Low levels of a potential that changes its power, bounded by tangent power laws

In the continuum in three dimensions, H = −∇² + V(r) (ħ = 1, mass ½), with V(r) = 0.5r√(1 + r). A level (n,ℓ) has n radial nodes and angular momentum ℓ. Bound (0,0), (0,1), (0,2), (1,1), (0,3), (2,0), (2,1), (1,3) and (3,0), with errors relative to each level's kinetic energy.

Bounds are rounded outwards (lower ones down, upper ones up). Errors and gaps come from the printed numbers.

Here V′ = 0.25(2 + 3r)/√(1 + r) is positive, and V″ = 0.125(4 + 3r)/(1 + r)^(3/2). If V is a convex function of h(r), each tangent c + a h lies below V and bounds every level from below, by min–max. Concavity gives upper bounds. Any contact radius t is valid. The tables round the best t, and give the tangent's a and c, the level in the potential a h, and the bound that results. Errors are measured from the middle of the node count's intervals, in the last table.

For h = −1/r, rV″ + 2V′ = 0.125(8 + 24r + 15r²)/(1 + r)^(3/2) is positive, so V is convex in h. Then a = 0.25t²(2 + 3t)/√(1 + t) and c = 0.25t(4 + 5t)/√(1 + t). The Coulomb levels give E ≥ c − 0.25a²/N², with N = n + ℓ + 1. This is best where t³V′ = 0.25t³(2 + 3t)/√(1 + t) equals 2N².
level | N | t | a | c | level of a h | lower | error
(0,0) | 1 | 1.27 | 1.555 | 2.1811 | −0.6045 | 1.576 | 62%
(0,1) | 2 | 1.92 | 4.185 | 3.820 | −1.095 | 2.72 | 36%
(0,2) | 3 | 2.4 | 7.185 | 5.206 | −1.434 | 3.77 | 25%
(1,1) | 3 | 2.4 | 7.185 | 5.206 | −1.434 | 3.77 | 63%
(0,3) | 4 | 2.9 | 11.392 | 6.792 | −2.028 | 4.76 | 20%
(2,0) | 3 | 2.4 | 7.185 | 5.206 | −1.434 | 3.77 | 89%
(2,1) | 4 | 2.9 | 11.392 | 6.792 | −2.028 | 4.76 | 74%
(1,3) | 5 | 3.3 | 15.624 | 8.156 | −2.441 | 5.71 | 42%
(3,0) | 4 | 2.9 | 11.392 | 6.792 | −2.028 | 4.76 | 92%

For h = r², rV″ − V′ = −0.125(4 + 6r + 3r²)/(1 + r)^(3/2) is negative, so V is concave in h. Then a = 0.125(2 + 3t)/(t√(1 + t)) and c = 0.125t(2 + t)/√(1 + t). The oscillator gives E ≤ c + M√a, with M = 4n + 2ℓ + 3. This is best where t³V′ = 0.25t³(2 + 3t)/√(1 + t) equals 0.5M².
level | M | t | a | c | level of a h | upper | error
(0,0) | 3 | 1.62 | 0.32702 | 0.4529 | 1.7156 | 2.169 | 10%
(0,1) | 5 | 2.2 | 0.27316 | 0.6457 | 2.6132 | 3.259 | 5.9%
(0,2) | 7 | 2.7 | 0.24309 | 0.8247 | 3.4513 | 4.276 | 4.1%
(1,1) | 9 | 3.1 | 0.2250 | 0.976 | 4.269 | 5.25 | 8.7%
(0,3) | 9 | 3.1 | 0.225027 | 0.9760 | 4.2693 | 5.246 | 3.2%
(2,0) | 11 | 3.5 | 0.21045 | 1.1343 | 5.0462 | 6.19 | 10%
(2,1) | 13 | 3.8 | 0.2012 | 1.257 | 5.831 | 7.09 | 9.1%
(1,3) | 13 | 3.8 | 0.2012 | 1.257 | 5.831 | 7.09 | 6.1%
(3,0) | 15 | 4.1 | 0.1931 | 1.384 | 6.591 | 7.98 | 10%

For h = r, V″ = 0.125(4 + 3r)/(1 + r)^(3/2) is positive, so V is convex in h. Then a = 0.25(2 + 3t)/√(1 + t) and c = −0.25t²/√(1 + t). By scaling, E ≥ c + ε a^(2/3), where ε is a node-count bound for −∇² + r.
level | ε | t | a | c | level of a h | lower | error
(0,0) | 2.3381 | 1.54 | 1.0384 | −0.3720 | 2.3976 | 2.025 | 7.3%
(0,1) | 3.3612 | 2.1 | 1.17852 | −0.6262 | 3.7502 | 3.124 | 4.7%
(0,2) | 4.2481 | 2.6 | 1.29126 | −0.8907 | 5.0374 | 4.146 | 3.5%
(1,1) | 4.8844 | 2.9 | 1.35454 | −1.065 | 5.980 | 4.91 | 7.7%
(0,3) | 5.0509 | 3 | 1.3750 | −1.1250 | 6.2455 | 5.120 | 2.8%
(2,0) | 5.5205 | 3.3 | 1.4347 | −1.313 | 7.022 | 5.70 | 9.6%
(2,1) | 6.2076 | 3.6 | 1.492 | −1.511 | 8.105 | 6.59 | 8.7%
(1,3) | 6.3321 | 3.7 | 1.51064 | −1.579 | 8.337 | 6.75 | 5.8%
(3,0) | 6.7867 | 3.9 | 1.5473 | −1.718 | 9.079 | 7.36 | 9.5%

For h = r^(3/2), rV″ − V′/2 = −0.125(2 + r)/(1 + r)^(3/2) is negative, so V is concave in h. Then a = (2 + 3t)/(6√t √(1 + t)) and c = t/(6√(1 + t)). By scaling, E ≤ c + ε a^(4/7), where ε is a node-count bound for −∇² + r^(3/2).
level | ε | t | a | c | level of a h | upper | error
(0,0) | 2.7081 | 1.58 | 0.556378 | 0.16394 | 1.93714 | 2.102 | 2.0%
(0,1) | 4.2509 | 2.2 | 0.54021 | 0.2050 | 2.9899 | 3.195 | 0.88%
(0,2) | 5.7052 | 2.6 | 0.533872 | 0.22839 | 3.98585 | 4.2143 | 0.51%
(1,1) | 6.9661 | 3 | 0.52924 | 0.2500 | 4.8426 | 5.093 | 1.1%
(0,3) | 7.1001 | 3.1 | 0.528268 | 0.25516 | 4.93055 | 5.1858 | 0.35%
(2,0) | 8.2269 | 3.4 | 0.52571 | 0.2701 | 5.6972 | 5.968 | 1.3%
(2,1) | 9.521 | 3.7 | 0.52356 | 0.2844 | 6.5780 | 6.863 | 1.0%
(1,3) | 9.6237 | 3.7 | 0.523565 | 0.2844 | 6.6490 | 6.934 | 0.62%
(3,0) | 10.732 | 4 | 0.52175 | 0.2981 | 7.4000 | 7.699 | 1.2%

A validated node count gives the true levels. They are shown with the gap between the best bounds above, the uncertified kinetic energy and mean radius, and the local power 1 + rV″/V′ there:
level | E between | envelope gap | ⟨T⟩ | ⟨r⟩ | power
(0,0) | 2.0853 and 2.0854 | 9.3% | 0.828 | 1.51 | 1.39
(0,1) | 3.1837 and 3.1838 | 5.5% | 1.28 | 2.10 | 1.42
(0,2) | 4.20555 and 4.20556 | 4.0% | 1.71 | 2.58 | 1.43
(1,1) | 5.0701 and 5.0702 | 8.8% | 2.07 | 2.89 | 1.44
(0,3) | 5.17849 and 5.17850 | 3.1% | 2.11 | 3.01 | 1.44
(2,0) | 5.9354 and 5.9355 | 11% | 2.44 | 3.19 | 1.45
(2,1) | 6.8336 and 6.8337 | 9.7% | 2.81 | 3.55 | 1.45
(1,3) | 6.9163 and 6.9164 | 6.5% | 2.85 | 3.64 | 1.45
(3,0) | 7.6623 and 7.6624 | 11% | 3.17 | 3.82 | 1.46

Of the eight steps between these levels in order of energy, the envelopes prove (0,0) < (0,1), (0,1) < (0,2), (0,2) < (1,1), (1,1) < (0,3), (0,3) < (2,0), (2,0) < (2,1) and (1,3) < (3,0). Convexity in −1/r itself (Baumgartner–Grosse–Martin) puts (1,1) above (0,2), (2,0) above (1,1) and (3,0) above (2,1), in fact by 0.86, 0.87 and 0.83. Concavity in r² puts (1,1) below (0,3) and (2,1) below (1,3), in fact by 0.11 and 0.083.